Raising a lower bound one Pauli string at a time: one C=C bond and one C–C σ bond of 1,4-pentadiene with its C3–C4–C5–H12 dihedral at 80°

1,4-pentadiene (C₅H₈, SMILES C=CCC=C, with its heavy atoms numbered from the left), turned about its C4–C5 bond so that the dihedral C3–C4–C5–H12 is 80° (from 1°). Bond lengths in Å: C3–C4 1.50; C4–C5 1.32. We keep 6 electrons in 6 localized RHF/6-31G orbitals, and freeze the other 32. Filled in the mean field: 1 = σ(C4–C5), 2 = σ(C3–C4), 3 = π(C4–C5). Empty: 4 = π*(C4–C5), 5 = σ*(C3–C4), 6 = σ*(C4–C5).

We keep only the states in which each of the orbital pairs (1, 6), (2, 5) and (3, 4) holds one up and one down electron. Each electron is then a qubit, which is 0 in the first orbital of its pair and 1 in the second. Qubits 1, 2 and 3 are the pairs' up electrons, and 4, 5 and 6 their down electrons. Leaving out states can only raise the energy, so a lower bound for these qubits is not one for the whole active space. In Pauli strings, with rounded coefficients in millihartree and without its constant or any very small terms, H is defined as the average of this sum and its image under the exchange of qubits 1 ↔ 4, 2 ↔ 5 and 3 ↔ 6:
44 X1 − 1294 Z1 − 29 X2 − 928 Z2 + 25 X3 − 280 Z3 − 53 X1X2 + 2 Y1Y2 + 141 X1X3 − 17 X1Z3 − 17 Y1Y3 − 12 Z1Z3 + 145 X1X4 + 3 X1Z4 + 16 Z1Z4 − 78 X1X5 − 5 X1Z5 + 4 Z1X5 + 213 X1X6 − 25 X1Z6 + 4 Z1X6 + 9 Z1Z6 − 45 X2X3 + 12 X2Z3 + 2 Y2Y3 + 155 X2X5 − 8 X2Z5 + 13 Z2Z5 − 76 X2X6 + 21 X2Z6 + 4 Z2X6 + 136 X3X6 − 32 X3Z6 + 7 Z3Z6

E₀ is the lowest eigenvalue of this H. Its energy is linear in the moments, the expectation values of Pauli strings. As H is real, we can take the state to be real, so that strings with an odd number of Y's have moment zero. We also average the state over the exchange, so that a string and its image have the same moment. Minimizing ⟨H⟩ over all values of the moments that meet a chosen set of necessary conditions is a semidefinite program, and gives a lower bound (the moment or sum-of-squares hierarchy, or bootstrap).

The conditions that we impose are:
- Box bounds: every moment is within ±1.
- The square O†O has ⟨O†O⟩ ≥ 0 for every real combination O of the operators in a chosen basis, so that their moment matrix ⟨A†B⟩ is positive semidefinite. The basis can hold 1 and any string on one or two qubits, times i if it has an odd number of Y's. Products follow from X² = Y² = Z² = 1, XY = iZ, YZ = iX and ZX = iY. A moment enters the program when it first appears in H or in a condition, so a larger basis can bring new unknowns. So we test a candidate on the known part of its matrix, leaving out the operators whose products with it are new moments.

This H is small enough to diagonalize, so we do that first. To make a trial state, we take the main kets of the exact lowest state, and optimize and round their amplitudes. This trial state, which we don't normalize, gives an upper bound. Its kets give the qubits in order, with Z = 1 on 0 and Z = −1 on 1.
ψ = 200|000000⟩ − 41|001001⟩ − 16|010010⟩ − 11|001100⟩ − 11|100001⟩ − 10|100100⟩ − 5|101000⟩ + 5|001010⟩ + 5|010001⟩ − 5|000101⟩ + 4|011011⟩ + 3|001000⟩ + 3|010100⟩ + 3|100010⟩ + 3|000001⟩ + 3|101101⟩ + |110000⟩ + |000110⟩ + |110110⟩ + |011110⟩ + |101001⟩ + |001101⟩ − |011101⟩ + |110011⟩ − |101011⟩
Its energy is U ≈ −2535.216, and its correlation energy, counted from its first ket, is 66. By the gap we mean U minus the lower bound, and by a gain or loss a rise or fall of the lower bound. We also use E₀ to judge our progress and decide when to stop.

We start with these operators in the basis:
Basis: 1, X1, iY1, Z1, X2, iY2, Z2, X3, iY3, Z3, X4, iY4, Z4, X5, iY5, Z5, X6, iY6, Z6
The bound is then −2541.35.

At each step we look for single operators or small groups that would rule out the current minimizer, and shortlist them, mainly by cheap estimates that use ψ. We try each candidate by solving again, and keep the one that raises the bound most per operator. Those that we show or work through are picked afterwards: the winner, and a sample that favours large gains and violations. Choices are made before rounding, and ties or very near ties are broken arbitrarily. Gains, losses and computed bounds follow from the rounded gaps, so a very small gain or loss shows as zero. Moments, matrix entries, weights and other diagnostics are each rounded from unrounded values, so they can disagree in the last digits, or show as zero when small. Numbers are computed in floating point unless they are called proved. Proved bounds are rounded outwards, and the windows between them come from the printed numbers, as do percentages. By the minimizer we mean the optimal moments, taken near their analytic centre if they aren't unique.

The dual solution is a certificate: it writes ⟨H⟩ as the bound plus nonnegative terms, such as weighted squares. A term's slack is its value in ψ, so the slacks add up to the gap and show where the bound, or ψ, falls short. In a tight certificate, an operator's square can therefore have a large weight only if the operator nearly annihilates ψ. A certificate's split into squares isn't unique, so squares that we quote in different places can come from different splits. If a square averages to −v at the minimizer, forcing it up to zero should raise the bound by about kv²/2, where k is its stiffness. A new operator often gains more than that, since it allows other squares too. One extra solve gives the stiffness of every square: 1/k = gᵀ(∇²Φ)⁻¹g, where g is the gradient of that average with respect to the independent moments, and Φ = −μ Σ log det is the interior-point solver's barrier, summed over the blocks and scalar inequalities, at the central path's point with μ = gap/200.

Step 1. The gap is 6.13. We try 29 candidates, and show 7.
Terms with most slack, taking at most one from each block: the square of X3 + X6 − 0.68 Z3 + 1.26 + … with weight 9.4 has 2.7.
(a) The minimizer has ⟨Z3Z6⟩ = 0.59 (0.98 in ψ), ⟨Z3⟩ = 0.89, ⟨X3X6⟩ = −0.43 and ⟨Y3Y6⟩ = 0.44. For O = iY3 + 0.6 X3 − 0.6 iY3Z6 + 0.5 X6,
⟨O†O⟩ = 1.97 − 2.4⟨Z3⟩ + 0.72⟨Z3Z6⟩ + 0.6⟨X3X6⟩ − 0.6⟨Y3Y6⟩ = 1.97 − 2.14 + 0.42 − 0.26 − 0.26 = −0.27, against 0.022 in ψ.
Adding iY3Z6 would bring in 4 new moments, and give the enlarged matrix the lowest eigenvalue −0.14, whose eigenvector's square has stiffness 740, which suggests a gain of 7.3, except that a gain can't exceed the gap. It gains 3.57.
(b) The minimizer has ⟨Z1Z3⟩ = 0.957 (0.90 in ψ). For O = Z3 − 0.9 Z1 + 0.4 iX3Y6,
⟨O†O⟩ = 1.97 − 1.8⟨Z1Z3⟩ − 0.8⟨Y3Y6⟩ = 1.970 − 1.723 − 0.352 = −0.105, against 0.030 in ψ.
Adding iX3Y6 would bring in 4 new moments, and give eigenvalue −0.23 and stiffness 360, so we expect 10, except that a gain can't exceed the gap. It gains 3.31.
Gains from other candidates: iY1Z6 → 2.25; iY3Z4 → 1.98; X3Z6 → 3.49; iY3X6 → 3.31; Z3Z6 → 1.65.
We keep iY3Z6.

Step 2. The gap is 2.558. We try 29 candidates, and show 7.
The off-diagonal moments that lower the minimizer's energy most, relative to ψ, are ⟨X2X5⟩ = −0.172 (−0.160 in ψ; coefficient 155 in ⟨H⟩, counting every term with this moment), ⟨X1X4⟩ = −0.104 (−0.095 in ψ; coefficient 145 in ⟨H⟩), ⟨X1X6⟩ = −0.099 (−0.094 in ψ; coefficient 213 in ⟨H⟩) and ⟨X3X6⟩ = −0.391 (−0.385 in ψ; coefficient 136 in ⟨H⟩).
The minimizer has ⟨Z1Z5⟩ = 1.000 (0.974 in ψ) and ⟨Y2Y5⟩ = 0.17. For O = Z2 − Z4 + 0.2 iX2Y5,
⟨O†O⟩ = 2.04 − 2⟨Z1Z5⟩ − 0.4⟨Y2Y5⟩ = 2.040 − 2.000 − 0.068 = −0.028, against 0.028 in ψ.
Adding iX2Y5 would bring in 5 new moments, and give eigenvalue −0.035 and stiffness 3100, so we expect 1.9. It gains 0.736.
Other candidates:
add | lowest eigenvector of the enlarged matrix | eigenvalue −v | eigenvector's square in ψ | k | kv²/2 | gain
Z1Z4 | 0.5 Z1 + 0.5 Z4 − 0.5 Z1Z4 − 0.5 | −0.028 | 0.010 | 7000 | 2.7 | 0.405
X2Z5 | 0.8 X2 + 0.4 iY2 − 0.4 X2Z5 − 0.1 iY5 + … | −0.021 | 0.0011 | 14000 | 3.1 | 0.782
iY2X5 | 0.6 Z5 + 0.5 Z2 + 0.2 iY2X5 − 0.4 + … | −0.035 | 0.010 | 3100 | 1.9 | 0.736
Y2Y5 | 0.4 Z2 + 0.4 Z5 + 0.1 Y2Y5 − 0.8 + … | −0.019 | 0.0015 | 17000 | 3.1 | 0.737
iY2Z5 | 0.8 iY2 + 0.4 X2 − 0.4 iY2Z5 + 0.1 X5 + … | −0.021 | 0.0010 | 14000 | 3.1 | 0.816
X3X6 | 0.6 X3 + 0.5 X6 + 0.4 iY3 + 0.1 X3X6 + … | −0.0016 | 0.0023 | 18000 | 0.023 | 0.061
We keep iY2Z5.

Step 3. The gap is 1.742. We try 30 candidates, and show 13.
The minimizer has ⟨Z1Z4⟩ = 0.944 (0.99 in ψ), ⟨Z1⟩ = 0.9859 and ⟨Y1Y4⟩ = 0.116. For O = iY1 + 0.5 X1 − 0.5 iY1Z4 − 0.1 iY4,
⟨O†O⟩ = 1.51 − 2⟨Z1⟩ − 0.2⟨Y1Y4⟩ + 0.5⟨Z1Z4⟩ = 1.5100 − 1.9718 − 0.0232 + 0.4720 = −0.0130, against 0.0066 in ψ.
Adding iY1Z4 would bring in 6 new moments, and give eigenvalue −0.012 and stiffness 37000, so we expect 2.7, except that a gain can't exceed the gap. It gains 0.728.
Gains from other candidates: iX1Y3, iY1X3 and iX3Y4 → 0.760; X1X4 → 0.312; iX1Y4 → 0.427; X1Z4 → 0.645; X1Z4 and iY1Z4 → 0.729; iZ1Y4 → 0.728; Z1Z4 → 0.403; Z2Z3 → 0.002; iX3Y4 → 0.543; Y3Y4 → 0.280; iY3Z4 → 0.363; Z5Z6 → 0.002.
We keep iY1Z4. The new certificate has iY1Z4 in the square of X4 + 0.97 iY4 + 0.13 iY1 − 0.12 iY1Z4 + …, with weight 630.

Step 4. The gap is 1.014. We try 29 candidates, and show 9.
(a) The minimizer has ⟨Z1Z3⟩ = 0.9501 (0.90 in ψ), ⟨Z1⟩ = 0.9870, ⟨Z3⟩ = 0.908, ⟨Y1Y6⟩ = 0.120 and ⟨Y1Z3Y6⟩ = 0.098. For O = X4 + 0.72 iY4 + 0.3 iY4Z6 − 0.1 iY3,
⟨O†O⟩ = 1.6184 − 1.44⟨Z1⟩ − 0.6⟨Z1Z3⟩ + 0.432⟨Z3⟩ − 0.144⟨Y1Y6⟩ − 0.06⟨Y1Z3Y6⟩ = 1.6184 − 1.4213 − 0.5701 + 0.3923 − 0.0173 − 0.0059 = −0.0039, against 0.026 in ψ.
Adding iY4Z6 would bring in 4 new moments, and give eigenvalue −0.012 and stiffness 3300, so we expect 0.24. It gains 0.286.
(b) The minimizer has ⟨Y3Y6⟩ = 0.40. For O = iY3 + 0.9 Z1X3 − 0.4 iY6,
⟨O†O⟩ = 1.97 − 1.8⟨Z1Z3⟩ − 0.8⟨Y3Y6⟩ = 1.970 − 1.710 − 0.320 = −0.060, against 0.030 in ψ.
Adding Z1X3 would bring in 10 new moments, and give eigenvalue −0.037 and stiffness 640, so we expect 0.44. It gains 0.108.
Gains from other candidates: iX1Y3 and Y1Y3 → 0.209; iY1Z3 → 0.259; iX3Y6 → 0.156; X3Z6 → 0.267; iY3X6 → 0.156; Z3X6 → 0.261; iX4Y6 and Y4Y6 → 0.198.
We keep iY4Z6.

Step 5. The gap is 0.728. We try 29 candidates, and show 9.
add | eigenvector | −v | in ψ | k | kv²/2 | gain
iY1Z6 | 0.6 iY3Z6 + 0.4 X3 + 0.4 X1 − 0.2 iY1Z6 + … | −0.0061 | 0.0038 | 3900 | 0.073 | 0.277
Z2Z3 | 0.5 Z2 + 0.5 Z3 − 0.5 Z2Z3 − 0.5 + … | −0.015 | 0.0017 | 21 | 0.002 | 0.002
iX3Y4 | 0.6 Z4 + 0.5 Z3 − 0.5 Z6 + 0.1 iX3Y4 + … | −0.011 | 0.011 | 4500 | 0.27 | 0.142
iY3Z4 | 0.5 iY3 + 0.5 X3 − 0.5 iY3Z4 + 0.4 iY3Z6 + … | −0.0088 | 0.0035 | 6100 | 0.24 | 0.178
Z3X4, iZ3Y4 | 0.5 iY4 + 0.5 X4 − 0.5 iZ3Y4 − 0.5 Z3X4 + … | −0.017 | 0.0006 | 2700 | 0.39 | 0.277
iZ3Y4 | 0.6 iY4 + 0.5 X4 − 0.4 iZ3Y4 + 0.4 iY4Z6 + … | −0.0082 | 0.0035 | 15000 | 0.50 | 0.216
Z3Z4 | 0.5 Z4 + 0.5 Z3 − 0.5 Z3Z4 − 0.5 + … | −0.0054 | 0.012 | 3300 | 0.048 | 0.030
iZ3Y6 | 0.6 X6 + 0.5 iZ3Y6 − 0.3 iY3Z6 − 0.3 X3 + … | −0.0017 | 0.0046 | 24000 | 0.035 | 0.035
Z5Z6 | 0.5 Z5 + 0.5 Z6 − 0.5 Z5Z6 − 0.5 + … | −0.015 | 0.0017 | 21 | 0.002 | 0.002
We keep iY1Z6. The new certificate has iY1Z6 in the square of X6 + 0.85 iY6 + 0.42 X3 − 0.1 iY1Z6 + …, with weight 130.

Step 6. The gap is 0.451. We try 29 candidates, and show 9.
Terms with most slack: the square of X4 + 0.96 iY4 − 0.48 X5 − 0.45 iY5 + … with weight 484 has 0.19.
add | eigenvector | −v | in ψ | k | kv²/2 | gain
Z1Z5 | 0.5 Z1 + 0.5 Z5 − 0.5 Z1Z5 − 0.5 | −0.016 | 0.0011 | 28 | 0.004 | 0.000
X2Z4, iY2Z4 | 0.5 iY2 − 0.5 iY2Z4 + 0.5 X2 − 0.5 X2Z4 + … | −0.017 | 0.0002 | 28 | 0.004 | 0.002
Z2Z4 | 0.5 Z2 + 0.5 Z4 − 0.5 Z2Z4 − 0.5 | −0.016 | 0.0011 | 28 | 0.004 | 0.000
Y3Y4 | 0.7 iY3 + 0.4 X3 − 0.3 iY6 + 0.04 Y3Y4 + … | −0.00033 | 0.0010 | 100000 | 0.005 | 0.009
iY3Z4 | 0.6 X1 − 0.4 iY3Z4 + 0.4 iY1 − 0.4 X3 + … | −0.0017 | 0.0011 | 17000 | 0.025 | 0.049
Z3Z5 | 0.5 Z3 + 0.5 Z5 − 0.5 Z3Z5 − 0.5 + … | −0.0075 | 0.0040 | 21 | 0.001 | 0.000
X3X6 | 0.6 X6 + 0.5 iY3 + 0.4 X3 + 0.1 X3X6 + … | −0.00086 | 0.00076 | 44000 | 0.016 | 0.042
X4Z6 | 0.5 iY4Z6 + 0.5 X4Z6 + 0.4 iY2 − 0.4 iY2Z5 + … | −0.0079 | 0.0010 | 71 | 0.002 | 0.058
iZ4Y6 | 0.6 X6 + 0.5 iZ4Y6 − 0.3 X1 + 0.3 X3 + … | −0.0026 | 0.00091 | 13000 | 0.044 | 0.062
We keep iZ4Y6. The new certificate has iZ4Y6 in the square of X6 + 0.82 iY6 + 0.31 X3 − 0.3 X4 + 0.12 iZ4Y6 + …, with weight 107, and its cross terms with iZ4Y6 supply −7.4 of the coefficient −17 of ⟨Y1Y3⟩ in ⟨H⟩.

With 6 operators added, the bound is −2535.605 and the gap is 0.389. We stop here, because little is left to gain in this way.

Putting every allowed operator into the basis would leave a gap of 0.271.

To see which of the first 5 choices still matter, we take each out of the final basis in turn:
operators | gain when added | loss if removed now
iY3Z6 | 3.57 | 2.035
iY2Z5 | 0.816 | 0.817
iY1Z4 | 0.728 | 0.594
iY4Z6 | 0.286 | 0.124
iY1Z6 | 0.277 | 0.291

A cheaper search takes the candidate with the highest score per operator at each step, without trying the others. Let −v be the lowest eigenvalue that the candidate's block would have at the minimizer, and s the average in ψ of that eigenvector's square. From the same start, each score picks up to 6 operators, and stops sooner if it finds no candidate that fits. These are its picks, and the gap after each:
By the violation v: iX3Y6 → 2.820; iX2Y5 → 2.088; Z1Z4 → 1.529; Z1Z6 → 1.448; iY1X6 → 1.208; Y1Y4 → 0.986.
By the relative violation v/(v + s): iY2Z5 → 5.32; Z1Z2 → 5.32; iX3Y6 → 2.000; Z3Z6 → 1.828; iY1Z4 → 0.995; X3Z6 → 0.623.
By their product v²/(v + s): iX3Y6 → 2.820; X2Z5 and iY2Z5 → 1.993; Z1Z4 → 1.438; iX1Y4 → 1.198; Z1Z2 → 1.197.
By the estimate kv²/2, capped at gap × v/(v + s): iX3Y6 → 2.820; iY2Z5 → 2.000; iY1Z4 → 1.083; Y1Y6 → 0.876; Z3X6 → 0.526; iY3X4 → 0.445.
The search above left 0.389 after 6 operators.

The sum-of-squares certificate for the conditions that we chose, rounded to rational numbers and verified in exact arithmetic, proves E₀ ≥ −2535.605. These are some of its main squares:
weight | operator | slack
596 | X4 + 0.99 iY4 + 0.12 X1 + 0.11 iY1 + … | 0.108
445 | X5 + 0.96 iY5 + 0.17 X2 + 0.15 iY2 + … | 0.135
147 | X6 + 0.76 iY6 + 0.43 X3 + 0.24 X1 + … | 0.109
47 | iY1 + 0.95 X1 + 0.24 X3 + 0.19 iY3 + … | 0.012
22 | X2 + 0.85 iY2 + 0.16 iY2Z5 − 0.14 iY5 + … | 0.009
9.0 | iY3 + 0.5 X3 − 0.42 iY3Z6 − 0.32 iY6 + … | 0.015
To see why X4 and iY4 go together, note that X4|000000⟩ = −iY4|000000⟩. So this ket of ψ is annihilated by X4 + iY4. Its square averages to 0.025 in ψ, against 1.0 for X4 alone.
Note that X5|000000⟩ = −iY5|000000⟩. So this ket of ψ is annihilated by X5 + iY5. Its square averages to 0.029 in ψ, against 1.0 for X5 alone.
Note that X6|000000⟩ = −iY6|000000⟩. So this ket of ψ is annihilated by X6 + iY6. Its square averages to 0.18 in ψ, against 1.0 for X6 alone.

With the trial state, we have proved −2535.605 ≤ E₀ ≤ −2535.216, a window of 0.389, or 0.59% of ψ's correlation energy. Our earlier diagonalization gave E₀ ≈ −2535.487, so the lower bound is off by 0.118 and the upper by 0.271.